Weighted cluster bounds for the t–J model on a chain with four-rings, hexagons and six sites per cell at n = 1/2

Spin-½ electrons move on an infinite one-dimensional lattice with sites A, B, C, D, E and F in each cell, and the operators c are projected so that no site is doubly occupied. Each cell's bonds, with the far end's cell offset in brackets, are of four types:
  α: A–B, F–D(1)
  β: A–D, F–B(1)
  γ: B–C, B–E, C–D, D–E
  δ: B–F, D–A(1)
Coordination numbers are 3 for A and F, 5 for B and D, and 2 for C and E.

  H = Σ_bonds [−t T_ij + J(S_i·S_j − (1/4) n_i n_j)],

with T_ij = Σ_σ (c†_iσ c_jσ + h.c.), n_i = n_i↑ + n_i↓ and S_i the spin at i. Here t = 1 and J = 0.4. There are n = 1/2 electrons per site, or 3 per cell, and e is the ground-state energy per site. How well do clusters of 2 to 10 sites bound e from below?

Bounds are rounded outwards (lower ones down, upper ones up). Gaps and percentages come from the printed numbers.

Single bonds. First write H as a sum of two-site operators h.
  α, 2 per cell (1 = A, 2 = B): h = −T_12 + 0.4 S_1·S_2 − 0.1 n_1 n_2. With N = 0 to 2 electrons the lowest levels are 0, −1 and −0.4.
  β, 2 per cell (1 = A, 2 = D): the same h as α.
  γ, 4 per cell (1 = B, 2 = C): the same h as α.
  δ, 2 per cell (1 = B, 2 = F): the same h as α.
The minima add, so e ≥ [2 × (−1) + 2 × (−1) + 4 × (−1) + 2 × (−1)]/6 ≥ −1.6667.

Upper bounds come from trial states. Uncorrelated sites, filled at random, have energy −1/24. A Fermi sea with one fixed spin direction on each site (a net spin of 0.25 per site) gives e ≤ −0.6601. Matrix-product states of bond dimension 16, 40 and 100 give e ≤ −0.8424, −0.8462 and −0.8467. A gap is the distance from a lower bound to −0.8467, relative to the energy −1/24 + 0.8467 ≈ 0.8050 gained over the uncorrelated sites.

Anderson's clusters. Averaging a ground state over the lattice's symmetries keeps its energy and gives equivalent terms equal means. The equivalent sites are A ~ F, B ~ D and C ~ E. So if a cluster operator h has the same total coefficient, for each type of term, as one cell of H − μ Σ n_i, then 6e − 3μ = ⟨h⟩, which is at least the lowest level λ of h over all sectors of particle number and Sᶻ. Each bound has its own best μ, and a cluster's means refer to a mixture of the lowest states of h with the right density. Several clusters (I, II, …) may share h, and then their λ add. In equal sharing, each of them counts once for every symmetric copy that it has per cell. The table gives the lower bound on e when each total is shared equally, and when the shares are optimized. Sites are named by position, so B1 is site B of cell 1.
row | sites | shape | bonds | largest sector | equal weights | optimized | gap | seconds
(a) | A0 B0 D0; B0 C0 F0 | path; path | 1α 1β; 1γ 1δ | 6 | −1.3172 | −1.2991 | 56% | <0.1
(b) | A0 B0 C0 D0; B0 C0 E0 F0 | 4-ring; star | 1α 1β 2γ; 2γ 1δ | 12 | −1.2703 | −1.2305 | 48% | 0.1
(c) | B0 F0 B1 D1; B0 C0 D0 E0 | star; 4-ring | 1α 1β 1δ; 4γ | 12 | −1.2411 | −1.2393 | 49% | <0.1
(d) | A0 B0 C0 D0 F0 | 4-ring, one dangling site | 1α 1β 2γ 1δ | 30 | −1.1388 | −1.1339 | 36% | <0.1
(e) | B0 F0 B1 C1 D1 | 4-ring, one dangling site | 1α 1β 2γ 1δ | 30 | −1.1387 | −1.1386 | 36% | <0.1
(f) | A0 B0 C0 D0 E0 F0 | three 4-rings, one dangling site | 1α 1β 4γ 1δ | 90 | −1.0470 | −1.0199 | 22% | 0.1
(g) | B0 F0 B1 C1 D1 E1 | three 4-rings, one dangling site | 1α 1β 4γ 1δ | 90 | −1.0658 | −1.0577 | 26% | 0.1
(h) | F0 A1 B1 C1 D1 E1 F1 | six 4-rings, one dangling site | 2α 2β 4γ 1δ | 210 | −0.9344 | −0.8919 | 5.6% | 0.4
(i) | F0 A1 B1 C1 D1 E1 F1 A2 | six 4-rings, two dangling sites | 2α 2β 4γ 2δ | 560 | −0.8846 | −0.8690 | 2.8% | 0.5
(j) | B0 C0 D0 F0 A1 B1 C1 D1 E1 | six 4-rings, two 6-rings | 2α 2β 6γ 2δ | 1680 | −0.9683 | −0.9539 | 13% | 1
(k) | B0 F0 A1 B1 C1 D1 E1 F1 A2 | six 4-rings, three dangling sites | 2α 2β 4γ 3δ | 1680 | −0.9116 | −0.8664 | 2.4% | 3
(l) | B0 C0 D0 E0 F0 A1 B1 C1 D1 E1 | seven 4-rings, four 6-rings | 2α 2β 8γ 2δ | 4200 | −0.9562 | −0.9335 | 11% | 3
(m) | F0 A1 B1 C1 D1 E1 F1 A2 B2 D2 | seven 4-rings, eight 6-rings | 4α 4β 4γ 2δ | 4200 | −0.9065 | −0.8635 | 2.1% | 4
With equal weights (j), (k), (l) and (m) each lose to some smaller cluster. Optimized, (i) with 8 sites beats every equal-weight row. At equal size, optimized (k) beats (j) despite having fewer bonds.

Number the sites as listed, from 1. Row (a) has bonds α 12, β 13 in I and γ 12, δ 13 in II. Its optimized weights, at μ = −0.6, round to
  h on I = −2 T_12 − 2 T_13 + 0.8 S_1·S_2 + 0.8 S_1·S_3 − 0.2 n_1 n_2 − 0.2 n_1 n_3 + 0.84 n_1 + 0.39 n_2 + 0.4 n_3.
  h on II = −4 T_12 − 2 T_13 + 1.6 S_1·S_2 + 0.8 S_1·S_3 − 0.4 n_1 n_2 − 0.2 n_1 n_3 + 0.36 n_3 + 0.41 n_1 + 1.2 n_2.
With 0, 1, 2, … electrons the lowest levels are about 0.00, −2.220, −2.221, 0.43 on I; 0.00, −3.774, −3.773, 0.08 on II. The proved minima give e ≥ [−2.2215 − 3.7742 − 0.6 × 3]/6 ≥ −1.2993. A separate certificate, not shown, has less rounded coefficients, and its own minima over all particle numbers give −1.2991.

Row (d) has bonds α 12, β 14, γ 23 34, δ 25. Its optimized weights, at μ = −0.06, round to
  h = −2 T_12 − 2 T_14 − 2.09 T_23 − 1.91 T_34 − 2 T_25 + 0.8 S_1·S_2 + 0.8 S_1·S_4 + 1.62 S_2·S_3 − 0.02 S_3·S_4 + 0.8 S_2·S_5 − 0.2 n_1 n_2 − 0.2 n_1 n_4 + 0.75 n_2 n_3 − 1.15 n_3 n_4 − 0.2 n_2 n_5 + 0.12 n_5 − 0.05 n_2 + 0.17 n_4 + 0.12 n_3.
The levels are about 0.00, −4.24, −6.624, −6.623, −5.29, −2.60. The proved minimum gives e ≥ [−6.6238 − 0.06 × 3]/6 ≥ −1.1340. A separate certificate with less rounded coefficients gives −1.1339.

Row (f) has bonds α 12, β 14, γ 23 25 34 45, δ 26. Its optimized weights, at μ = 0.1, round to
  h = −2 T_12 − 2 T_14 − 2.26(T_23 + T_25)/2 − 1.74(T_34 + T_45)/2 − 2 T_26 + 0.8 S_1·S_2 + 0.8 S_1·S_4 + 1.21(S_2·S_3 + S_2·S_5)/2 + 0.39(S_3·S_4 + S_4·S_5)/2 + 0.8 S_2·S_6 − 0.2 n_1 n_2 − 0.2 n_1 n_4 + 0.44(n_2 n_3 + n_2 n_5)/2 − 0.84(n_3 n_4 + n_4 n_5)/2 − 0.2 n_2 n_6 − 0.68 n_1 + 0.48 n_6 − 0.17 n_2 − 0.03 n_4 − 0.2(n_3 + n_5)/2.
The levels are about 0.00, −4.05, −6.416, −6.419, −6.421, −5.52, −3.21. The proved minimum gives e ≥ [−6.4212 + 0.1 × 3]/6 = −1.0202. A separate certificate with less rounded coefficients gives −1.0199.

Row (i) has bonds α 15 23, β 13 25, γ 34 36 45 56, δ 37 58. In its certificate, at μ = 0.2, h is the sum over rows of the coefficient times the average of the operators.
operators | equal share | mean at equal shares (uncertified) | optimized coefficient, rounded
n_i on A and F, total −0.4:
  n_1, n_2 | 1/2 | 0.30 | −0.4
  n_7, n_8 | 1/2 | 0.86 | 0
The terms that leave no choice add −2(T_15 + T_23)/2 − 2(T_13 + T_25)/2 − 4(T_34 + T_36 + T_45 + T_56)/4 − 2(T_37 + T_58)/2 + 0.8(S_1·S_5 + S_2·S_3)/2 − 0.2(n_1 n_5 + n_2 n_3)/2 + 0.8(S_1·S_3 + S_2·S_5)/2 − 0.2(n_1 n_3 + n_2 n_5)/2 + 1.6(S_3·S_4 + S_3·S_6 + S_4·S_5 + S_5·S_6)/4 − 0.4(n_3 n_4 + n_3 n_6 + n_4 n_5 + n_5 n_6)/4 + 0.8(S_3·S_7 + S_5·S_8)/2 − 0.2(n_3 n_7 + n_5 n_8)/2 − 0.4(n_3 + n_5)/2 − 0.4(n_4 + n_6)/2.
The levels are about 0.00, −3.19, −5.44, −5.810, −5.814, −5.779, −5.770, −4.80, −3.59. The proved minimum gives e ≥ [−5.8140 + 0.2 × 3]/6 = −0.8690. Equal weights let ⟨n_7⟩ exceed ⟨n_1⟩ by 0.56, and the optimum brings both to about 0.43.

Reweighting (i) gains 0.0156, or 41% of its gap at equal weights.

The gap 0.0223 of (i) splits among the terms of H by the difference of their uncertified means:
term | coefficient per site | mean in the bound | in the best trial state | part of the gap
T_ij on α bonds | −1/3 | 0.4637 | 0.3605 | 0.0344
T_ij on β bonds | −1/3 | 0.4637 | 0.3605 | 0.0344
T_ij on γ bonds | −2/3 | 0.4122 | 0.5409 | −0.0858
T_ij on δ bonds | −1/3 | 0.6129 | 0.5101 | 0.0343
S_i·S_j on α bonds | 2/15 | −0.0704 | −0.0712 | −0.0001
n_i n_j on α bonds | −1/30 | 0.1879 | 0.2949 | −0.0036
S_i·S_j on β bonds | 2/15 | −0.0704 | −0.0712 | −0.0001
n_i n_j on β bonds | −1/30 | 0.1879 | 0.2949 | −0.0036
S_i·S_j on γ bonds | 4/15 | −0.0866 | −0.0608 | 0.0069
n_i n_j on γ bonds | −1/15 | 0.2497 | 0.1380 | 0.0074
S_i·S_j on δ bonds | 2/15 | −0.0358 | −0.0226 | 0.0018
n_i n_j on δ bonds | −1/30 | 0.1461 | 0.2631 | −0.0039
These approximate parts add up to 0.0221.

Result: −0.8635 ≤ e ≤ −0.8467, a gap of 2.1%. The lower bound comes from row (m), by a separate certificate that is not shown. The best mean-field energy found, −0.6601, is too high by 0.1866 to 0.2034.